Ground state of 11 particles with the Riesz repulsion 1/r⁴ in a hard-walled ball

11 identical classical particles are confined to the ball ρ ≤ 1 in 3 dimensions. Each of the 55 pairs adds v = 1/r⁴, with r the straight-line distance. Enclose the lowest energy E₀ over all configurations.

Bounds are rounded outwards (lower ones down, upper ones up). Gaps come from the printed bounds.

The tangent in r² at r = 1.48 gives v ≥ 0.62527 − 0.19031r² (rounded outwards). All points lie in a ball of squared radius 1, so Σ_pairs r² ≤ 121, and E₀ ≥ 11.3.

The best of 600 numerical descents (point group C2v), with its particles grouped by ρ, and with distances and energies from the unrounded positions:
particles | ρ | nearest r | Σv within
11 | 1 | 0.99 to 1.06 | 22.753
The total, verified and rounded up, gives E₀ ≤ 22.76.

Let K(x, x′) = Σ_m K_m(ρ, ρ′) P_m(cos γ), with Legendre polynomials of the angle γ at the centre. If each K_m is a positive semidefinite form in a few functions of ρ, then Σ_ij K, with i = j included, is a sum of squares. Subtracting it and sharing the one-body terms among the pairs gives E₀ ≥ 55 min [v − 2K(x, x′) + W(x) + W(x′)] with W = −K(x, x)/10. With functions adapted to the trial configuration above, a semidefinite program picks K at sampled positions, and the minimum is then bounded rigorously on small cells that cover all positions. Its dual, the relaxed optimum, is a pair distribution that no configuration need have. The table gives its (uncertified) particle count and mean ρ. Gaps are relative to 11a|v′(a)| = 45.1, with a = 0.994 the median nearest distance.
functions for m = 0, 1, … | relaxed optimum | lower bound | gap | seconds
2 1 1 | 11 at 1 | 16.53 | 14% | 6.3
3 2 1 1 | 11 at 1 | 20.82 | 4.3% | 6.4
4 2 2 1 1 1 | 11 at 1 | 21.87 | 2.0% | 7.0
5 3 2 2 2 1 1 0 1 | 11 at 1 | 21.87 | 2.0% | 7.1
5 3 3 2 2 1 1 1 1 0 1 0 1 | 11 at 1 | 21.94 | 1.8% | 6.8

A harmonic costs nothing on a thin shell where its own sum vanishes. On the trial's largest row, the unrounded angles give Σ_ij P_m(cos γ) = 0.01, 0.11, 0.27, 1.44, 12.95, 37.75, 2.85, 2.55, 7.86, 12.07, 9.26, 23.03 for m = 1 to 12. Of the best kernel's gap of 0.82 (with shares from unrounded values), 42% is the trial's Σ_ij K, led by m = 4 (16%), m = 3 (11%), m = 2 (8%) and m = 7 (4%). Passing from sampled positions to whole cells loses 1%, and the rest is pairs above the minimum.

In all, 21.94 ≤ E₀ ≤ 22.76, a gap of 1.8% against the tangent's 25%.